Periodic minorants for the fluxonium potential 0.5φ² + 10 cos φ − cos 2φ

A Josephson junction shunted by an inductor, at half a flux quantum, has H = 4n² + V in units of its charging energy, with V = 0.5φ² + 10 cos φ − cos 2φ. Here n = −i d/dφ, and φ runs over the whole line. Bound the two lowest levels, E₀ and E₁.

Bounds, including those on π² and E₁ − E₀, are rounded outwards (lower ones down, upper ones up). Gaps come from the printed numbers.

Replacing the cosines by −11 leaves an oscillator of frequency √8, so E₀ ≥ −9.59 and E₁ ≥ −6.76. To do better, take a whole number M, put z = cos(φ/M), and keep the first J of the positive terms in φ² = M²[2(1 − z) + (1/3)(1 − z)² + (4/45)(1 − z)³ + …], for |φ| ≤ πM. Neumann cuts at ±πM only lower the levels, so in each parity the lesser of the inner level and the least V outside is a lower bound. With M = 2, V > 8.6 outside, as π² > 9.8, and J = 1 gives V ≥ −8z⁴ + 28z² − 4z − 7 inside. The inner problem's lowest even and odd states ψ have the sign of a factor G, so μₜ = ∫zᵗGψ dφ are moments of a positive measure (Handy and Bessis). Write (H − E)Gh(z) = GR, with primes for d/dz. Then ∫GRψ dφ = 0 is their recursion.
For E₀, with G = 1 and μ₀ = 1:
  R = (z² − 1)h″ + zh′ + (−8z⁴ + 28z² − 4z − 7 − E)h
  −8μₜ₊₄ + 28μₜ₊₂ − 4μₜ₊₁ + [(t² − 7) − E]μₜ − t(t − 1)μₜ₋₂ = 0
  μ₄ = −0.875 − 0.125E − 0.5μ₁ + 3.5μ₂
  μ₅ = −0.75μ₁ − 0.125Eμ₁ − 0.5μ₂ + 3.5μ₃
  μ₆ = (−53 − 7E − 28μ₁ + 190μ₂ − 2Eμ₂ − 8μ₃)/16
At E = −2.7,
  h = −z⁶ + 0.6z⁵ + 3z⁴ − 1.2z³ − 3.4z² + 0.63z + 1.56
  h′ = −6z⁵ + 3z⁴ + 12z³ − 3.6z² − 6.8z + 0.63
  h″ = −30z⁴ + 12z³ + 36z² − 7.2z − 6.8
  R = 8z¹⁰ − 4.8z⁹ − 52z⁸ + 30.4z⁷ + 77.1z⁶ − 38.22z⁵ − 37.78z⁴ + 13.6z³ + 6.18z² − 1.119z + 0.092
R is positive for −1 < z < 1, with minimum 0.047 at z ≈ 0.0770. As h > 0 too, the local energy E + R/h exceeds E, and E₀ > −2.7 (Barta).
For E₁, with G = sin(φ/4) and μ₀ = 1:
  R = (z² − 1)h″ + (2z + 1)h′ + (−8z⁴ + 28z² − 4z − 6.75 − E)h
  −8μₜ₊₄ + 28μₜ₊₂ − 4μₜ₊₁ + [0.25(4t² + 4t − 27) − E]μₜ + tμₜ₋₁ − t(t − 1)μₜ₋₂ = 0
  μ₄ = (−27 − 4E − 16μ₁ + 112μ₂)/32
  μ₅ = (4 − 19μ₁ − 4Eμ₁ − 16μ₂ + 112μ₃)/32
  μ₆ = (−205 − 28E − 96μ₁ + 778μ₂ − 8Eμ₂ − 32μ₃)/64
At E = −2.42,
  h = z⁸ − 5z⁷ − 7z⁶ + 16z⁵ + 18z⁴ − 21.7z³ − 23.44z² + 12.8z + 13.77
  h′ = 8z⁷ − 35z⁶ − 42z⁵ + 80z⁴ + 72z³ − 65.1z² − 46.88z + 12.8
  h″ = 56z⁶ − 210z⁵ − 210z⁴ + 320z³ + 216z² − 130.2z − 46.88
  R = −8z¹² + 40z¹¹ + 84z¹⁰ − 272z⁹ − 252.33z⁸ + 399.25z⁷ + 272.83z⁶ − 203.28z⁵ − 107.62z⁴ + 37.721z³ + 14.1152z² − 1.584z + 0.0559
R is positive for −1 < z < 1, with minimum 0.016 at z ≈ 0.0486. Also h > 0, so E₁ > −2.42.

The table has the best bounds found for other M and J too, each with an exactly checked h. Diagonalization guides the choice of M, E and the highest moment, and the times leave out the lower orders run first. The gap is from E₀'s lower bound to its best upper bound, which is given below, relative to E₁ − E₀ ≈ 0.0223.

M | J | highest moment in either parity | E₀ ≥ | E₁ ≥ | gap | seconds
2 | 1 | 16 | −2.39 | −2.37 | 39 | 0.3
2 | 2 | 16 | −1.80 | −1.78 | 13 | 0.3
3 | 1 | 20 | −1.92 | −1.90 | 18 | 0.4
3 | 3 | 24 | −1.529 | −1.507 | 0.58 | 0.6
4 | 4 | 40 | −1.51648 | −1.49416 | 0.017 | 2
5 | 8 | 48 | −1.51609471 | −1.493772660 | 9.4×10⁻⁶ | 5

For M = 3 and J = 3 the potential is −32z⁶ + 48z⁴ + 39.6z³ − 15.3z² − 43.2z + 11.9. Moments up to z⁸, z¹², z¹⁶, z²⁰ and z²⁴ give E₀ ≥ −6.0, −2.16, −1.63, −1.533 and −1.529.

From above, a Gaussian of variance v, and φ times it, have the energies
  1/v + 0.5v + 10 exp(−0.5v) − exp(−2v)
  3/v + 1.5v + 10(1 − v) exp(−0.5v) − (1 − 4v) exp(−2v)

oscillator states of each parity | v | E₀ ≤ | E₁ ≤
1 | 3 | 4.07 | 1.07
4 | 0.7 | −1.505 | −1.4861
12 | 0.7 | −1.51609421 | −1.49377255
45 | 0.6 | −1.51609450 | −1.493772589

So the best bounds put the transition energy E₁ − E₀ in [0.022321840, 0.022322121].